Bound states of a waveguide link with two leads

· · A B C · · · · ·
· · · · D → · · · ·
· · · · E · · · · ·
← F G H I J K L M N
· O · · P · Q · · ·
· R · · · · S · · ·

The lettered columns are 1, 3, 2, 1, 1, 1, 2, 2 and 1 wide, and the rows, from the top, 2, 1, 1, 3, 2 and 2 high. Each arrow continues its row or column to infinity. With hard walls, bound the eigenvalues λₙ of −∇² below the continuum.

Bounds are rounded outwards (lower ones down, upper ones up). Gaps and binding energies come from the printed numbers.

The leads are 1 and 3 wide, so the continuum's edge is π²/9 = 1.096623. Hersch's method gives each shared border its own number p, and adds p∫ψ² over that border to the energy on one side and −p∫ψ² on the other, which changes nothing in total. Each piece then separates into intervals with these Robin coefficients at their ends (∞ at walls), and λ₁ is at least the lowest piece's level. The table gives each interval's two coefficients and its ground state, with rounded constants and coordinates measured within the piece, and adds up the exact levels, each rounded down.

piece | x ends: ground state | y ends: ground state | level ≥
A | (∞, −1.19): sinh(1.19x) | (∞, ∞): sin(πy/2) | −1.412 + 2.467 = 1.055
B | (1.19, −1.19): exp(1.19x) | (∞, ∞): sin(πy/2) | −1.417 + 2.467 = 1.050
C | (1.19, ∞): sin(2.09(1−x)) | (−1.82, ∞): sinh(1.82(2−y)) | 4.362 − 3.304 = 1.058
D | (∞, 2.97): sin(2.45x) | (−2.22, 1.82): cosh(2.23(1−y) + 1.2) | 6.010 − 4.952 = 1.058
E | (∞, ∞): sin(πx) | (−2.96, 2.22): cosh(2.96(1−y) + 0.97) | 9.869 − 8.776 = 1.093
F | (0.22, −0.04): cos(0.402x − 0.50) | (2.97, ∞): sin(0.945(3−y)) | 0.161 + 0.892 = 1.053
G | (0.04, −0.16): cosh(0.229x + 0.18) | (∞, ∞): sin(πy/3) | −0.053 + 1.096 = 1.043
H | (0.16, −0.19): cosh(0.215x + 0.96) | (∞, ∞): sin(πy/3) | −0.047 + 1.096 = 1.049
I | (0.19, 0.13): cos(0.558x − 0.33) | (2.97, 2.96): sin(0.859y + 0.28) | 0.310 + 0.738 = 1.048
J | (−0.13, 0.09): cosh(0.229(1−x) + 0.42) | (∞, ∞): sin(πy/3) | −0.053 + 1.096 = 1.043
K | (−0.09, 0.28): cos(0.394x + 0.22) | (2.97, ∞): sin(0.945(3−y)) | 0.154 + 0.892 = 1.046
L | (−0.28, 0.38): sinh(0.230(2−x) + 0.70) | (∞, ∞): sin(πy/3) | −0.053 + 1.096 = 1.043
M | (−0.38, 1.01): sinh(0.221(2−x) + 0.22) | (∞, ∞): sin(πy/3) | −0.049 + 1.096 = 1.047
N | (−1.01, ∞): sinh(0.173(1−x)) | (∞, ∞): sin(πy/3) | −0.031 + 1.096 = 1.065
O | (∞, ∞): sin(πx) | (2.97, −2.97): exp(2.97y) | 9.869 − 8.821 = 1.048
P | (∞, ∞): sin(πx) | (∞, −2.97): sinh(2.97y) | 9.869 − 8.821 = 1.048
Q | (∞, ∞): sin(πx) | (2.97, −2.97): exp(2.97y) | 9.869 − 8.821 = 1.048
R | (∞, ∞): sin(πx) | (∞, −2.97): sinh(2.97y) | 9.869 − 8.821 = 1.048
S | (∞, ∞): sin(πx) | (∞, −2.97): sinh(2.97y) | 9.869 − 8.821 = 1.048

The lead at F, with p = −0.22, has π²/9 − 0.22² ≥ 1.048 and the lead at D, with p = −2.97, has π² − 2.97² ≥ 1.048. So λ₁ ≥ 1.043.

Cutting off a lead 1.5 widths down with a Robin wall of coefficient κ leaves a tail that costs at least its threshold minus κ². So λₙ is at least the smaller of that and the cut region's n-th level, which finite elements bound by Lehmann–Goerisch. The same functions, with tails that decay at the rate κ, give upper bounds. Binding is the edge minus the upper bound.

n | widest lead's κ | lower | upper | binding/edge | gap/binding
1 | 0.1418 | 1.07646 | 1.07649 | 1.84% | 0.15%

Neumann cuts at the arrows' tails (Robin ones in narrower leads) leave level 2 at or above 1.157, so exactly one level lies below the edge. The maps give the trial probabilities in percent (uncertified).

n = 1, with 17% in the leads:
 · <1 <1 <1  ·  ·  ·  ·  ·
 ·  ·  · <1  ·  ·  ·  ·  ·
 ·  ·  · <1  ·  ·  ·  ·  ·
 5 19 19 12 10  8  8  2 <1
<1  ·  · <1  · <1  ·  ·  ·
<1  ·  ·  ·  · <1  ·  ·  ·